Saturation field of competing exchange on the Union Jack lattice, J = (1, −1)

Spins 1/2 sit on the infinite Union Jack lattice (the dual of the tiling 4.8²). Its 2D cell has two sites (A, B), and A(1,0) is A shifted by (1,0) cells. Each cell's six bonds form two symmetry classes:
class 1, J₁ = 1: A–A(1,0), A–A(0,1) (making a connected net)
class 2, J₂ = −1: A–B, A–B(1,0), A–B(0,−1), A–B(1,−1) (making a connected net)
H = Σ J Sᵢ·Sⱼ − h Σ Sᶻᵢ counts each bond once, with ħ = 1. Bound h*, the least h at which the fully polarized state is a ground state.

Bounds are rounded outwards (lower ones down, upper ones up), and a tiny safety margin can shift even round values. Gaps come from the printed bounds.

Let p₁, p₂ average the singlet projector Π = 1/4 − S·S by class, and n average ν = 1/2 − Sᶻ. A cell's energy exceeds the polarized state's by −2p₁ + 4p₂ + 2hn. Since 0 ≤ Πᵢⱼ ≤ νᵢ + νⱼ, and the antiferromagnetic couplings sum to 4 at A and 0 at B, h* ≤ 4.

Give a magnon, or one flipped spin, the amplitudes u = 1, 0 on A, B, changing sign with each step along the first or second axis. A bond's Π is then (Δu)²/2, and by class Σ(Δu)² is 2 × 2² = 8 and 4 × 1² = 4. So h* ≥ (8 − 4)/(2 × 1) = 2.

A search for compact bound states of two, three or four magnons found none that beats one magnon.

Spread the coefficients of −2p₁ + 4p₂ + 2hn over a cluster to make an operator W, perhaps with added terms whose weights cancel over equivalent places. If W ≥ 0, then summing its symmetry copies shows that no state lies below the polarized one, so h* ≤ h. Here is one of 12 clusters tried with tuned weights, the best trade-off of bound and simplicity in its size range:
I, a class-1 bond with two of its twelve neighbours: A, A(1,0), B(1,0), B(1,−1)
The table has the best h at which a search by Newton's method certified each, to 0.001, with the number of free weights in brackets.
cluster | sites | equal weights | tuned weights | added pair terms | added three-site terms | gap relative to 2.000 | seconds
I | 4 | 2.001 | none free | none free | none free | 0.050% | <0.1

At h = 2.01, number the sites of I from 1 to 4 and share out these weights evenly:
Π, class 1, total −2: −2 over 1–2
Π, class 2, total 4: 4 over 1–3, 1–4, 2–3, 2–4
ν, A sites, total 2.01: 2.01 over 1, 2
ν, B sites, total 2.01: 2.01 over 3, 4
With 1 to 4 flipped spins, W's lowest levels are 0.0050, 1.0, 2.0, 4.0. Interval Cholesky factorization proves W ≥ 0.0049 outside the polarized state, where it vanishes, so h* ≤ 2.01. The table's 2.001 comes from a separate certificate at that h, with equal weights.

The best upper bound is the table's entry for I with equal weights, whose certificate isn't printed. So 2.000 ≤ h* ≤ 2.001. The two sides are only 0.001 apart.